Consistent marginals for a spin-(1, ½, ½, ½) Heisenberg strip with four sites and one hexagon per cell

Each cell n ∈ ℤ has spins aₙ, bₙ, cₙ and dₙ of lengths 1, ½, ½ and ½ (ħ = 1), and

H = Σₙ [aₙ·bₙ + cₙ·aₙ₊₁ + aₙ·aₙ₊₁ + bₙ·dₙ + dₙ·cₙ₊₁].

Bound the ground-state energy per cell, e, by requiring a cluster's density matrix to look translation invariant.

Gaps and percentages come from the printed, rounded numbers, unless stated otherwise.

On the consecutive sites a₁, b₁, c₁, d₁, a₂, b₂, c₂ (written a₁…c₂), sharing each term equally among its copies gives

K = (1/2) (a₁·b₁ + a₂·b₂) + c₁·a₂ + a₁·a₂ + b₁·d₁ + d₁·c₂,

whose translates add up to H. The lowest sectors of K begin at −3.9902 for total spin ½ (19 multiplets), −3.624 for 3/2 (24) and −2.103 for 5/2 (16). So e ≥ −3.991 (bounds are verified and rounded outwards). Averaged over translations, the true state has the same reduced density matrix (marginal) on a₁b₁c₁ and a₂b₂c₂, and minimizing ⟨K⟩ under that condition raises the bound to −3.851. To see what matters, each row below requires one more operator to have the same mean on all its copies in the cluster. Each was picked for its gain and simplicity, from up to 13 tried at that step.

operator | copies' means in the previous optimal density matrix | e ≥ | part of the full gain so far | lost if only this row is dropped (from unrounded values)
aₙ·cₙ | 0.48, 0.25 | −3.889 | 73% | 80%
aₙ·bₙ | −0.75, −0.58 | −3.875 | 83% | 18%
bₙ·cₙ | −0.12, −0.27 | −3.852 | 99% | 16%

The multipliers of these conditions add terms that cancel between translates. Rounded, they give the certificate

K′ = 0.3 a₁·b₁ + 0.7 a₂·b₂ + c₁·a₂ + a₁·a₂ + b₁·d₁ + d₁·c₂ + 0.9 a₁·c₁ − 0.9 a₂·c₂ + 0.3 b₁·c₁ − 0.3 b₂·c₂.

The lowest sectors of K′ begin at −3.8572 for total spin ½, −3.380 for 3/2 and −1.955 for 5/2. So e ≥ −3.858. The last row's −3.852 uses the multipliers before rounding, and the full −3.851 uses all the conditions, in separate certificates.

Matrix-product states of bond dimension χ give e ≤ −2.968 (χ = 2), −3.200 (χ = 4), −3.303 (χ = 8), −3.328 (χ = 16) and −3.337 (χ = 32). The best product state found has −2.500, so the correlation energy is about 0.837. The table's three lower bounds impose no condition, equal means for the terms of H, and equal marginals. The gap from the third to −3.337 is given relative to the correlation energy.

best cluster tried of each length | states | no condition | terms of H | marginals | gap | time
d₁…a₃ | 144 | −4.093 | −4.093 | −4.093 | 90% | 0.2 s
a₁…c₂ | 288 | −3.991 | −3.966 | −3.851 | 61% | 0.2 s
a₁…d₂ | 576 | −4.192 | −3.966 | −3.850 | 61% | 0.3 s
a₁…a₃ | 1728 | −3.645 | −3.569 | −3.507 | 20% | 0.8 s
d₁…a₄ | 3456 | −3.657 | −3.558 | −3.503 | 20% | 2 s
b₁…d₃ | 4608 | −3.837 | −3.760 | −3.675 | 40% | 6 s

Hence −3.503 ≤ e ≤ −3.337. The lower bound comes from the marginals on d₁…a₄, by a separate certificate that is not printed. On b₁…d₃, operators outside H close 20% of the gap left at −3.760.

uncertified mean | optimum on 7 spins | on 11 | trial state
aₙ·bₙ | −0.652 | −0.581 | −0.647
cₙ·aₙ₊₁ | −0.654 | −0.551 | −0.647
aₙ·aₙ₊₁ | −1.568 | −1.582 | −1.156
bₙ·dₙ | −0.488 | −0.465 | −0.444
dₙ·cₙ₊₁ | −0.488 | −0.496 | −0.443
aₙ·cₙ | 0.405 | 0.390 | 0.398
bₙ·cₙ | −0.204 | −0.222 | −0.184

The optimum has entropy 1.00 bits on a₁…c₂ but 2.65 on a₁b₁c₁, a drop that no translation-invariant state can have. On b₁…d₃ the drop is 1.9 bits.